A moment hierarchy for spins 5/2 on a tube of 6 stacked triangles

All 18 sites have spin s = 5/2. H = Σ J Sᵢ·Sⱼ over 33 bonds:
J = 1 on 1–2, 1–3, 1–4, 2–3, 2–5, 3–6, 4–5, 4–6, 4–7, 5–6, 5–8, 6–9, 7–8, 7–9, 7–10, 8–9, 8–11, 9–12, 10–11, 10–12, 10–13, 11–12, 11–14, 12–15, 13–14, 13–15, 13–16, 14–15, 14–17, 15–18, 16–17, 16–18, 17–18
It has 1.0×10¹⁴ states and 12 site symmetries. Enclose its ground-state energy E₀.

Bounds are rounded outwards (lower ones down, upper ones up). Gaps and percentages come from the printed bounds.

Luttinger–Tisza. As a matrix, J + diag(μ) ⪰ 0 for μ = 2 on {1,2,3,16,17,18} and 3 on {4…15}. Then H + ½Σ μSᵢ² is a sum of squares, and E₀ ≥ −½Σ μ s(s+1) = −½(6×2×8.75 + 12×3×8.75) ≥ −210.00. With s² instead, unentangled states have ⟨H⟩ ≥ −150.00.

Or split H into solvable pieces and their symmetry images, and add up the minima. S(A) sums the spins on the sites A:
  0.5 S(1,2,3)² ≥ 0.5×(1/2)×(3/2) = 0.375; likewise S(16,17,18)²
  S₄·S(1,7) ≥ −(5/2)×(5 + 1) = −15; likewise S₅·S(2,8), S₆·S(3,9), S₁₃·S(10,16), S₁₄·S(11,17) and S₁₅·S(12,18)
  0.5 S(4,5,6)² ≥ 0.5×(1/2)×(3/2) = 0.375; likewise S(13,14,15)²
  0.5 S(7,8,9)² ≥ 0.5×(1/2)×(3/2) = 0.375; likewise S(10,11,12)²
  S₇·S₁₀ ≥ −(5/2)×(5/2 + 1) = −8.75; likewise S₈·S₁₁ and S₉·S₁₂
Subtract the squares' s(s+1) terms, 9×8.75 = 78.75. So E₀ ≥ 2×0.375 − 6×15 + 2×0.375 + 2×0.375 − 3×8.75 − 78.75 = −192.75. Luttinger–Tisza's optimum would make S₄·S(1,7) ≈ −17.5, below its minimum.

Matrix-product states of spin 0 keeping 10, 30, 100 and 300 multiplets (34 s) certify E₀ ≤ −164.10, −167.78, −168.17 and −168.18. From below, minimize ⟨H⟩ over moments that obey ⟨O†O⟩ ≥ 0 for O in a growing span of operators, and two commutator conditions that any ground state meets. Quadratics are Sᵢ·Sⱼ, Sᵢ×Sⱼ and the symmetric traceless tensors SᵢᵃSⱼᵇ (also with i = j). Gaps are relative to the best trial energy, −168.18:
  the identity and the 18 spins, which is Luttinger–Tisza with the best μ (21 moments, <0.1 s): E₀ ≥ −210.00, gap 25%
  + quadratics on the 33 bonds (251 moments, 0.1 s): E₀ ≥ −171.99, gap 2.3%
  + quadratics on 75 pairs within distance 2 (672 moments, 0.7 s): E₀ ≥ −171.35, gap 1.9%
  + quadratics on all 153 pairs (1116 moments, 5 s): E₀ ≥ −171.05, gap 1.7%
  + ⟨[H, Sᵢ·Sⱼ×Sₖ]⟩ = 0 (1116 moments, 4 s): E₀ ≥ −171.03, gap 1.7%
  + ⟨[O†, [H, O]]⟩ ≥ 0 (1116 moments, 12 s): E₀ ≥ −170.53, gap 1.4%
  + Sᵢ(Sⱼ·Sₖ) and Sᵢ·Sⱼ×Sₖ on connected sites (4837 moments, 67 s): E₀ ≥ −168.65, gap 0.28%
So −9.370 ≤ E₀/18 ≤ −9.343. Entanglement gains at least −150 + 168.18 = 18.18, and the enclosure's width, 0.47, is 2.6% of that.

The quadratics gain 38.95 in reaching −171.05. That bound falls to −174.17 (8% of the gain lost) without Sᵢ·Sⱼ, falls to −199.62 (73% of the gain lost) without Sᵢ×Sⱼ and barely changes without the tensors.

Uncertified mean ⟨Sᵢ·Sⱼ⟩ in the last relaxation (trial state in brackets), for 81 of the 153 pairs:
  distance 1: −3.77 (−3.75) on 6 pairs like 1–2, −7.15 (−7.14) on 6 pairs like 1–4, −3.46 (−3.45) on 6 pairs like 4–5, −6.80 (−6.79) on 6 pairs like 4–7, −3.50 (−3.48) on 6 pairs like 7–8, −6.86 (−6.85) on 3 pairs like 7–10
  distance 2: 3.10 (3.09) on 12 pairs like 1–5
  distance 3: −2.91 (−2.91) on 12 pairs like 1–8
  distance 4: 2.66 (2.65) on 12 pairs like 1–11
  distance 5: −2.47 (−2.50) on 12 pairs like 1–14
The pieces' gap of 15% arises as the trial state's unrounded correlations give 0.5 S(1,2,3)² ≈ 1.9 against 0.375, S₄·S(1,7) ≈ −13.9 against −15, 0.5 S(4,5,6)² ≈ 2.8 against 0.375, 0.5 S(7,8,9)² ≈ 2.7 against 0.375 and S₇·S₁₀ ≈ −6.8 against −8.75.

With ⟨H⟩ at most the trial energy, quadratics and commutators certify that in any ground state ⟨Sᵢ·Sⱼ⟩, averaged over the 6 pairs like 4–5, is in [−3.7, −3.15], out of [−8.75, 6.25]. Likewise S(S+1) ≤ 13.9, so the total spin is at most 3.